A one-dimensional mixture of two Bose gases and two Fermi gases with contact repulsion

Spinless particles fill an infinite line, with ħ = 1, total density 1 and pair potentials λc δ(x − x′). We bound the ground-state energy per particle, E, at λ = 0.05, 0.1, 1 and 5.

Species | Density | Mass | c with A | c with B | c with C | c with D
A (boson) | 0.3 | 1 | 4 | 4 | 3 | 2
B (boson) | 0.3 | 1 | 4 | 3 | 1 | 3
C (fermion) | 0.1 | 1 | 3 | 1 | – | 4
D (fermion) | 0.3 | 1 | 2 | 3 | 4 | –

Bounds on E and e(γ) are rounded outwards (lower ones down, upper ones up). Gaps come from the printed numbers.

A Lieb–Liniger gas of density n, inverse mass μ and coupling g has the energy density μn³e(γ)/2, with γ = g/(μn). Here e rises from γ at weak coupling to π²/3, and is enclosed from its integral equation, at the unrounded γ. The lowest state of any symmetry is bosonic, so this is a lower bound for any set of species that share μ and g. Split H into such pieces, where the μ's of those that hold a species add to at most its 1/mass, and the g's of those that hold a pair to at most its λc. The pieces' energies add to a lower bound. Like fermions never meet, so their coupling counts as ∞.

λ | Piece | n | μ | g | γ | e(γ) ≥ | Energy
0.05 | ABCD | 1 | 0.069 | 0.05 | 0.725 | 0.4963 | 0.01712
0.05 | ABD | 0.9 | 0.062 | 0.05 | 0.896 | 0.5871 | 0.01327
0.05 | AB | 0.6 | 0.67 | 0.05 | 0.124 | 0.1067 | 0.00772
0.05 | AC | 0.4 | 0.198 | 0.05 | 0.631 | 0.4439 | 0.00281
0.05 | CD | 0.4 | 0.044 | 0.15 | 8.52 | 2.194 | 0.00309
0.05 | C | 0.1 | 0.689 | ∞ | ∞ | 3.289 | 0.00113
0.05 | D | 0.3 | 0.825 | ∞ | ∞ | 3.289 | 0.03663
So E ≥ 0.0817. Unused coupling: AB 0.05, AC 0.05, BD 0.05.
0.1 | ABCD | 1 | 0.14 | 0.1 | 0.714 | 0.4906 | 0.0343
0.1 | ABD | 0.9 | 0.12 | 0.1 | 0.926 | 0.6023 | 0.0263
0.1 | AB | 0.6 | 0.51 | 0.1 | 0.327 | 0.2543 | 0.0140
0.1 | AC | 0.4 | 0.229 | 0.1 | 1.09 | 0.6832 | 0.0050
0.1 | CD | 0.4 | 0.088 | 0.3 | 8.52 | 2.194 | 0.0062
0.1 | C | 0.1 | 0.543 | ∞ | ∞ | 3.289 | 0.0009
0.1 | D | 0.3 | 0.652 | ∞ | ∞ | 3.289 | 0.0289
So E ≥ 0.115. Unused coupling: AB 0.1, AC 0.1, BD 0.1.
1 | ABCD | 1 | 0.42 | 1 | 2.38 | 1.175 | 0.2468
1 | ABD | 0.9 | 0.34 | 1 | 3.27 | 1.420 | 0.1760
1 | AB | 0.6 | 0.16 | 0.66 | 6.88 | 2.028 | 0.0350
1 | AC | 0.4 | 0.08 | 1.34 | 41.9 | 2.997 | 0.0077
1 | BD | 0.6 | 0.08 | 0.34 | 7.08 | 2.051 | 0.0177
1 | CD | 0.4 | 0.158 | 3 | 47.5 | 3.029 | 0.0153
1 | C | 0.1 | 0.342 | ∞ | ∞ | 3.289 | 0.0006
1 | D | 0.3 | 0.002 | ∞ | ∞ | 3.289 | 0.0001
So E ≥ 0.499. Unused coupling: AB 1.34, AC 0.66, BD 0.66.
5 | ABCD | 1 | 0.6 | 5 | 8.33 | 2.177 | 0.653
5 | ABD | 0.9 | 0.4 | 5 | 13.9 | 2.526 | 0.368
5 | C | 0.1 | 0.4 | ∞ | ∞ | 3.289 | 0.001
So E ≥ 1.02. Unused coupling: AA 10, AB 10, AC 10, BB 5, BD 5, CD 15.

From above, a group of species shares one Lieb–Liniger wavefunction, with μ averaged over its particles and g over its pairs. Groups that overlap are independent, and add the mean field λc n n′ for each two of their species. Separate domains divide the line; n is then the density inside one, and its energy is weighted by its share.

λ | Group | Domain (share) | n | μ | g | γ | e(γ) ≤ | Energy
0.05 | AB | 1 (1) | 0.6 | 1 | 3/16 | 0.313 | 0.2447 | 0.02643
0.05 | C | 1 (1) | 0.1 | 1 | ∞ | ∞ | 3.290 | 0.00165
0.05 | D | 1 (1) | 0.3 | 1 | ∞ | ∞ | 3.290 | 0.04442
Mean field adds 0.03450, so E ≤ 0.1070.
0.1 | AB | 1 (1) | 0.6 | 1 | 0.375 | 0.625 | 0.4404 | 0.0476
0.1 | C | 1 (1) | 0.1 | 1 | ∞ | ∞ | 3.290 | 0.0016
0.1 | D | 1 (1) | 0.3 | 1 | ∞ | ∞ | 3.290 | 0.0444
Mean field adds 0.0690, so E ≤ 0.163.
1 | A | 1 (0.64) | 15/32 | 1 | 4 | 8.53 | 2.196 | 0.0724
1 | D | 1 (0.64) | 15/32 | 1 | ∞ | ∞ | 3.290 | 0.1084
1 | B | 2 (0.36) | 5/6 | 1 | 3 | 3.60 | 1.499 | 0.1561
1 | C | 2 (0.36) | 5/18 | 1 | ∞ | ∞ | 3.290 | 0.0127
Mean field adds 0.3646, so E ≤ 0.715.
5 | A | 1 (0.29) | 30/29 | 1 | 20 | 19.3 | 2.708 | 0.435
5 | B | 2 (0.28) | 15/14 | 1 | 15 | 14.0 | 2.532 | 0.436
5 | CD | 3 (0.43) | 40/43 | 1 | ∞ | ∞ | 3.290 | 0.569
So E ≤ 1.44.

Method | λ = 0.05 | λ = 0.1 | λ = 1 | λ = 5
E ≥, pieces of one species (0.03 s per λ) | 0.0572 | 0.065 | 0.111 | 0.12
E ≥, pieces of up to two species (0.08 s) | 0.0719 | 0.093 | 0.305 | 0.46
E ≥, pieces of up to three species (0.1 s) | 0.0806 | 0.114 | 0.474 | 0.87
E ≥, pieces of up to four species (0.1 s) | 0.0817 | 0.115 | 0.499 | 1.02
E ≤, all independent | 0.1098 | 0.171 | 1.162 | 5.38
E ≤, one group | 1.6450 | 1.645 | 1.645 | 1.65
E ≤, all apart | 0.2988 | 0.390 | 0.992 | 1.45
E ≤, best grouping | 0.1070 | 0.163 | 0.715 | 1.44
best gap/upper bound | 24% | 29% | 30% | 29%